Exactly solvable pieces for the spin-5/2 Heisenberg model on a modulated kagome lattice, J = (1, 1, 1/2, 1/3)

Spins 5/2 sit on an infinite kagome lattice with a periodic pattern of couplings. Its 2D cell has twelve sites (A1 to A6, B1 to B6), and B3(−1,1) is B3 shifted by (−1,1) cells. Each cell's 24 bonds form four symmetry classes:
class 1, J₁ = 1: A1–B5, A2–B3(−1,1), A3–B2, A4–B4, A5–B1, A6–B6(1,−1) (making dimers)
class 2, J₂ = 1: B1–B2, B1–B3, B2–B3, B4–B5, B4–B6, B5–B6 (making triangles)
class 3, J₃ = 1/2: A1–B1, A2–B5, A3–B4, A4–B3(0,1), A5–B6(0,−1), A6–B2 (making dimers)
class 4, J₄ = 1/3: A1–A2, A1–A5, A2–A4(−1,0), A3–A4, A3–A6, A5–A6(−1,0) (making hexagons)
H = Σ J Sᵢ·Sⱼ counts each bond once, with ħ = 1. Bound the ground-state energy per site, e.

Decimal bounds are rounded outwards (lower ones down, upper ones up). Gaps and percentages come from the printed numbers.

Let cₖ be the mean of ⟨S·S⟩ over class k. The classes have 1/2, 1/2, 1/2 and 1/2 bonds per site, so e = (1/2)c₁ + (1/2)c₂ + (1/4)c₃ + (1/6)c₄. An operator inequality on a small piece, averaged over its symmetry copies, constrains c₁, c₂, c₃ and c₄ in any state. Minimizing e under such constraints gives a lower bound. A piece's sites are numbered as listed, and a sum of spins shares its letter with its quantum number.

Single bonds allow −35/4 ≤ c₁, c₂, c₃, c₄ ≤ 25/4, so e ≥ −595/48, with the optimum c = (−35/4, −35/4, −35/4, −35/4).

Stars.
(a) On the two-arm star {A1, B1, B5}, K = S₂+S₃ and T = S₁+K give S₁·K = (1/2)T(T+1) − (1/2)K(K+1) − 35/8, with minimum −15 at (K, T) = (5, 5/2) (next −25/2 at (4, 3/2), then −23/2 at (5, 7/2)). Its bonds 1–3 (class 1) and 1–2 (class 3) give c₁ + c₃ ≥ −15, which the last optimum's −35/2 violates.
(b) On the three-arm star {A1, A2, B1, B5}, K = S₂+S₃+S₄ and T = S₁+K give S₁·K = (1/2)T(T+1) − (1/2)K(K+1) − 35/8, with minimum −85/4 at (K, T) = (15/2, 5) (next −75/4 at (13/2, 4), then −65/4 at (11/2, 3)). Its bonds 1–4 (class 1), 1–3 (class 3) and 1–2 (class 4) give c₁ + c₃ + c₄ ≥ −85/4, which the last optimum's −105/4 violates.
(c) The three-arm star {B1, A5, B2, B3} has the levels of (b). Its bonds 1–2 (class 1) and 1–3, 1–4 (class 2) give c₁ + 2c₂ ≥ −85/4, which the last optimum's −105/4 violates.
By (a), (b) and (c), e = (1/12)(c₁ + c₃) + (1/6)(c₁ + c₃ + c₄) + (1/4)(c₁ + 2c₂) ≥ −5/4 − 85/24 − 85/16 = −485/48, now at c = (−35/4, −25/4, −25/4, −25/4).

Simplices.
(d) On the triangle {A1, A2, B5}, T = S₁+S₂+S₃ gives S₁·S₂ + S₁·S₃ + S₂·S₃ = (1/2)T(T+1) − 105/8, with minimum −51/4 at T = 1/2 (next −45/4 at 3/2, then −35/4 at 5/2). Its bonds 1–3 (class 1), 2–3 (class 3) and 1–2 (class 4) give c₁ + c₃ + c₄ ≥ −51/4, which the last optimum's −85/4 violates.
(e) The triangle {B1, B2, B3} has the levels of (d). Its three bonds of class 2 give 3c₂ ≥ −51/4, which the last optimum's −75/4 violates.
By c₁ ≥ −35/4, (a), (d) and (e), e = (1/4)c₁ + (1/12)(c₁ + c₃) + (1/6)(c₁ + c₃ + c₄) + (1/6)(3c₂) ≥ −35/16 − 5/4 − 17/8 − 17/8 = −123/16, now at c = (−35/4, −17/4, −25/4, 9/4).

Pieces with weighted inner bonds.
(f) On the triangle {B1, A1, A5}, K = S₂+S₃ and T = S₁+K give 2S₁·K + S₂·S₃ = T(T+1) − (1/2)K(K+1) − 35/2, with minimum −95/4 at (K, T) = (4, 3/2) and (5, 5/2) (next −91/4 at (3, 1/2), then −79/4 at (2, 1/2) and (3, 3/2)). Its bonds 1–3 (class 1), 1–2 (class 3) and 2–3 (class 4), counted with their weights, give 2c₁ + 2c₃ + c₄ ≥ −95/4, which the last optimum's −111/4 violates.
(g) On the triangle {A1, A5, B1}, K = S₂+S₃ and T = S₁+K give 2S₁·K + 7S₂·S₃ = T(T+1) + (5/2)K(K+1) − 70, with minimum −245/4 at (K, T) = (0, 5/2) and (1, 3/2) (next −225/4 at (1, 5/2), then −217/4 at (2, 1/2)). Its bonds 2–3 (class 1), 1–3 (class 3) and 1–2 (class 4), counted with their weights, give 7c₁ + 2c₃ + 2c₄ ≥ −245/4, which the last optimum's −277/4 violates.
(h) On the tailed triangle {B1, A5, B2, B3}, K = S₃+S₄, L = S₂+K and T = S₁+L give 6S₁·L + 5S₃·S₄ = 3T(T+1) − 3L(L+1) + (5/2)K(K+1) − 70, with minimum −445/4 at (K, L, T) = (2, 9/2, 2) and (3, 11/2, 3) (next −425/4 at (1, 7/2, 1) and (4, 13/2, 4)). Its bonds 1–2 (class 1) and 1–3, 1–4, 3–4 (class 2), counted with their weights, give 6c₁ + 17c₂ ≥ −445/4, which the last optimum's −499/4 violates.
(i) On the bow tie {B1, A1, A5, B2, B3}, K = S₂+S₃, L = S₄+S₅, M = K+L and T = S₁+M give 6S₁·M + 5S₄·S₅ + 3S₂·S₃ = 3T(T+1) − 3M(M+1) + (5/2)L(L+1) + (3/2)K(K+1) − 385/4, with minimum −130 at (K, L, M, T) = (4, 2, 6, 7/2), (4, 3, 7, 9/2), (5, 2, 7, 9/2) and (5, 3, 8, 11/2) (next −127 at (3, 2, 5, 5/2) and (3, 3, 6, 7/2)). Its bonds 1–3 (class 1), 1–4, 1–5, 4–5 (class 2), 1–2 (class 3) and 2–3 (class 4), counted with their weights, give 6c₁ + 17c₂ + 6c₃ + 3c₄ ≥ −130, which the last optimum's −311/2 violates.
By (f), (g), (h) and (i), e = (13/816)(2c₁ + 2c₃ + c₄) + (1/24)(7c₁ + 2c₃ + 2c₄) + (1/144)(6c₁ + 17c₂) + (55/2448)(6c₁ + 17c₂ + 6c₃ + 3c₄) ≥ −1235/3264 − 245/96 − 445/576 − 3575/1224 = −5405/816, now at c = (−35/4, −235/68, −25/4, 25/4).

Trial states give upper bounds.
Point the spins in a plane, with A1 at 0°, A2 at 0°, A3 at 120°, A4 at 120°, A5 at 0°, A6 at 120°, B1 at 180°, B2 at 300°, B3 at 60°, B4 at 300°, B5 at 180°, B6 at 60°, and turn them by 120° and 240° per cell along the two axes. Then c₁ = (25/4)cos 180°, c₂ = (25/4)cos 120°, c₃ = (25/4)cos 180° and c₄ = (25/4)cos 0°, so e ≤ −125/24 < −5.2083.
Put B1, B2, B4 and B5 down and A1, A2, A3, A4, A5, A6, B3 and B6 up, reversing with each step along the second axis. Then 6 of 6, 4 of 6, 6 of 6 and 0 of 6 bonds are antiparallel, so c = (−25/4, −25/12, −25/4, 25/4) and e ≤ −75/16 = −4.6875.
On each antiparallel bond, with i up and j down, now apply exp(−2iθ SˣᵢSʸⱼ), and write s = sin θ, u = cos θ. These gates commute, and a partner of spin S shortens a site's mean spin by u^(2S). Summing 2S over a site's partners gives m = 10 (A1, A2, A3, A4, A5, A6), 15 (B1, B2, B4, B5) and 20 (B3, B6). With g = uᵐ⁻¹, a gated bond's ⟨S·S⟩ is multiplied by gᵢgⱼ + s(gᵢ + gⱼ), and any other's by u^(2S) for each partner that its ends don't share:
  c₁ = −(25/6)u²³ − (25/12)u²⁸ − (25/4)su⁹ − (25/6)su¹⁴ − (25/12)su¹⁹
  c₂ = (25/12)u²⁰ − (25/6)u³³ − (25/6)su¹⁴ − (25/6)su¹⁹
  c₃ = −(25/6)u²³ − (25/12)u²⁸ − (25/4)su⁹ − (25/6)su¹⁴ − (25/12)su¹⁹
  c₄ = (25/4)u¹⁰
At s = 0.08, c ≈ (−6.7356, −2.4263, −6.7356, 6.0525) and e ≤ −5.2561.
Or isolate the bonds {A1, B5}, {A2, B3(−1,1)}, {A3, B2}, {A4, B4}, {A5, B1} and {A6, B6(1,−1)}, repeated in every cell. Rotation-averaged ground states make all other bonds vanish. So e ≤ (−6 × 35/4)/12 = −35/8 = −4.375.

Each row keeps the pieces above it, except in the last column. Gaps run from the exact fractions above to the −5.2561 of the gated state, relative to its magnitude.
pieces added | inequalities kept for these pieces (the strongest for each left side) | e ≥ | gap | e ≥ from these and single bonds
single bonds | 8 | −12.3959 | 136% | −12.3959
stars | 15 | −10.1042 | 92% | −10.1042
simplices | 2 | −7.6875 | 46% | −7.8959
pieces with weighted inner bonds | 231 | −6.6238 | 26% | −6.6238
The last column also rests on:
  for simplices, e = (1/3)c₁ + (1/12)c₃ + (1/6)(c₁ + c₃ + c₄) + (1/6)(3c₂) ≥ −35/12 − 35/48 − 17/8 − 17/8 = −379/48
Of the inequalities kept in all rows together, 239 aren't printed above, as no bound in the table needs them.

So −6.6238 ≤ e ≤ −5.2561. The gated state leaves slack 2.8601 in (f), 12.7346 in (g), 29.5893 in (h) and 26.0832 in (i). Multiplied by 13/816, 1/24, 1/144 and 55/2448, that is 3%, 39%, 15% and 43% of the gap of 1.3677. With e ≤ −5.2561, the inequalities above force c₁ ≤ −1.857; −4.250 ≤ c₂ ≤ −0.720.

Varying J₂ alone also uses:
  8c₁ + 21c₂ + 8c₃ + 5c₄ ≥ −335/2, from weights 8 (1–2, 1–3, 1–4, 1–5) and 5 (2–3, 4–5) on the bow tie {B1, A1, A5, B2, B3}
The bound is then a broken line:
J₂ | optimal c | e ≥
0 to 85/72 | (−35/4, −235/68, −25/4, 25/4) | −235/48 − (235/136)J₂
85/72 to 2 | (−3395/436, −1655/436, −1255/436, −215/436) | −24565/5232 − (1655/872)J₂